Temple's inequality for the quantum Blume–Capel model on a triangle

The bonds ⟨ij⟩ are 1–2, 1–3, 2–3. For spins 1, H = Σ J SᵢᶻSⱼᶻ + Σ D (Sᵢᶻ)² − Σ h Sᵢˣ. Enclose the lowest eigenvalue E₀ for
  (a) J = −1; D = −1; h = 2
  (b) J = −1; D = 3; h = 1
  (c) J = −2; D = −1; h = 4

Bounds on energies and overlaps are rounded outwards (lower ones down, upper ones up). Percentages come from the rounded numbers as printed.

(a) To avoid roots, write each coefficient as ψ times √2 for every site with Sᶻ = 0. No off-diagonal element is positive, so by Perron–Frobenius some ground state is nonnegative and has every symmetry. Up to the site permutations (1 2 3) and (1 2), and flipping all spins, the amplitudes (with their weights) are ψ₁ on ↑↑↑ (2), ψ₂ on ↑↑0 (12), ψ₃ on ↑↑↓ (6), ψ₄ on ↑00 (24), ψ₅ on ↑0↓ (12), ψ₆ on 000 (8). The weight w counts the configurations that share an amplitude, times 2 for each site with Sᶻ = 0. H is symmetric for the squared norm Σ wψ², and ⟨H⟩ = Σ wψ(Hψ)/Σ wψ². On the amplitudes, H acts as
  (Hψ)₁ = −6ψ₁ − 6ψ₂
  (Hψ)₂ = −ψ₁ − 3ψ₂ − ψ₃ − 4ψ₄
  (Hψ)₃ = −2ψ₂ − 2ψ₃ − 4ψ₅
  (Hψ)₄ = −2ψ₂ − ψ₄ − 2ψ₅ − 2ψ₆
  (Hψ)₅ = −2ψ₃ − 4ψ₄ − ψ₅
  (Hψ)₆ = −6ψ₄

Delete row and column 2. What is left maps (1, 3, 2, 3, 2) to (−6, −18, −12, −17, −12), so none of its levels is below the smallest entry-by-entry ratio of the second vector to the first (Barta). By interlacing, the second level of these equations is at least β = −6. Then ⟨(H − E₀)(H − β)⟩ ≥ 0 gives E₀ ≥ ⟨H⟩ − σ²/(β − ⟨H⟩), for a state of variance σ² with ⟨H⟩ < β (Temple), while E₀ ≤ ⟨H⟩.

ψ = (4, 2, 1, 1, 1, 1) has Hψ = (−36, −15, −10, −9, −7, −6), and
  ⟨ψ|ψ⟩ = 32 + 48 + 6 + 24 + 12 + 8 = 130
  ⟨ψ|Hψ⟩ = −288 − 360 − 60 − 216 − 84 − 48 = −1056
  ⟨Hψ|Hψ⟩ = 2592 + 2700 + 600 + 1944 + 588 + 288 = 8712
So ⟨H⟩ = −1056/130 = −528/65 ≤ −8.1230 and σ² = 8712/130 − (1056/130)² ≈ 1.0310. In terms of the three sums, Temple's bound is (β⟨ψ|Hψ⟩ − ⟨Hψ|Hψ⟩)/(β⟨ψ|ψ⟩ − ⟨ψ|Hψ⟩), so E₀ ≥ [−6·(−1056) − 8712]/[−6·130 + 1056] = −198/23 ≥ −8.6087.

ψ = (16, 6, 4, 3, 3, 2) has Hψ = (−132, −50, −32, −25, −23, −18), and
  ⟨ψ|ψ⟩ = 512 + 432 + 96 + 216 + 108 + 32 = 1396
  ⟨ψ|Hψ⟩ = −4224 − 3600 − 768 − 1800 − 828 − 288 = −11508
  ⟨Hψ|Hψ⟩ = 34848 + 30000 + 6144 + 15000 + 6348 + 2592 = 94932
So ⟨H⟩ = −11508/1396 = −2877/349 ≤ −8.2435 and σ² = 94932/1396 − (11508/1396)² ≈ 0.0467. Then E₀ ≥ [−6·(−11508) − 94932]/[−6·1396 + 11508] = −719/87 ≥ −8.2644. This state's squared overlap with the ground state is at least (β − ⟨H⟩)/(β − E₀) (Eckart), and so by the lower bound at least 0.990.

Hence −8.2644 ≤ E₀ ≤ −8.2435, a gap of 0.93% of the trial energy's depth below the best unsymmetrized configuration (at −6). Numerically (uncertified) E₀ ≈ −8.2521, so the lower bound has 59% of the slack.

(b) Now
  (Hψ)₁ = 6ψ₁ − 3ψ₂
  (Hψ)₂ = −(1/2)ψ₁ + 5ψ₂ − (1/2)ψ₃ − 2ψ₄
  (Hψ)₃ = −ψ₂ + 10ψ₃ − 2ψ₅
  (Hψ)₄ = −ψ₂ + 3ψ₄ − ψ₅ − ψ₆
  (Hψ)₅ = −ψ₃ − 2ψ₄ + 7ψ₅
  (Hψ)₆ = −3ψ₄

Delete row and column 6. What is left maps (3, 3, 1, 4, 2) to (9, 5, 3, 7, 5), so β = 5/3.

ψ = (0, 0, 0, 1, 0, 4) has Hψ = (0, −2, 0, −1, −2, −3), and
  ⟨ψ|ψ⟩ = 24 + 128 = 152
  ⟨ψ|Hψ⟩ = −24 − 96 = −120
  ⟨Hψ|Hψ⟩ = 48 + 24 + 48 + 72 = 192
So ⟨H⟩ = −120/152 = −15/19 ≤ −0.7894 and σ² = 192/152 − (120/152)² ≈ 0.6399. Then E₀ ≥ [(5/3)·(−120) − 192]/[(5/3)·152 + 120] = −1.05.

ψ = (1, 2, 0, 5, 1, 16) has Hψ = (0, −1/2, −4, −4, −3, −15), and
  ⟨ψ|ψ⟩ = 2 + 48 + 600 + 12 + 2048 = 2710
  ⟨ψ|Hψ⟩ = −12 − 480 − 36 − 1920 = −2448
  ⟨Hψ|Hψ⟩ = 3 + 96 + 384 + 108 + 1800 = 2391
So ⟨H⟩ = −2448/2710 = −1224/1355 ≤ −0.9033 and σ² = 2391/2710 − (2448/2710)² ≈ 0.0663. Then E₀ ≥ [(5/3)·(−2448) − 2391]/[(5/3)·2710 + 2448] ≥ −0.9292. This state's squared overlap with the ground state is at least 0.990.

Hence −0.9292 ≤ E₀ ≤ −0.9033, a gap of 2.9% of the trial energy's depth below the best unsymmetrized configuration (at 0). Numerically E₀ ≈ −0.9117, so the lower bound has 68% of the slack.

(c) Now
  (Hψ)₁ = −9ψ₁ − 12ψ₂
  (Hψ)₂ = −2ψ₁ − 4ψ₂ − 2ψ₃ − 8ψ₄
  (Hψ)₃ = −4ψ₂ − ψ₃ − 8ψ₅
  (Hψ)₄ = −4ψ₂ − ψ₄ − 4ψ₅ − 4ψ₆
  (Hψ)₅ = −4ψ₃ − 8ψ₄
  (Hψ)₆ = −12ψ₄

Delete row and column 2. What is left maps (1, 4, 4, 5, 5) to (−9, −44, −44, −48, −48), so β = −11.

ψ = (4, 2, 1, 1, 1, 1) has Hψ = (−60, −26, −17, −17, −12, −12), and
  ⟨ψ|ψ⟩ = 32 + 48 + 6 + 24 + 12 + 8 = 130
  ⟨ψ|Hψ⟩ = −480 − 624 − 102 − 408 − 144 − 96 = −1854
  ⟨Hψ|Hψ⟩ = 7200 + 8112 + 1734 + 6936 + 1728 + 1152 = 26862
So ⟨H⟩ = −1854/130 = −927/65 ≤ −14.2615 and σ² = 26862/130 − (1854/130)² ≈ 3.2393. Then E₀ ≥ [−11·(−1854) − 26862]/[−11·130 + 1854] = −1617/106 ≥ −15.2548.

ψ = (16, 7, 4, 4, 3, 3) has Hψ = (−228, −100, −56, −56, −48, −48), and
  ⟨ψ|ψ⟩ = 512 + 588 + 96 + 384 + 108 + 72 = 1760
  ⟨ψ|Hψ⟩ = −7296 − 8400 − 1344 − 5376 − 1728 − 1152 = −25296
  ⟨Hψ|Hψ⟩ = 103968 + 120000 + 18816 + 75264 + 27648 + 18432 = 364128
So ⟨H⟩ = −25296/1760 = −1581/110 ≤ −14.3727 and σ² = 364128/1760 − (25296/1760)² ≈ 0.3156. Then E₀ ≥ [−11·(−25296) − 364128]/[−11·1760 + 25296] = −5367/371 ≥ −14.4664. This state's squared overlap with the ground state is at least 0.972.

Hence −14.4664 ≤ E₀ ≤ −14.3727, a gap of 1.7% of the trial energy's depth below the best unsymmetrized configuration (at −9). Numerically E₀ ≈ −14.3952, so the lower bound has 76% of the slack.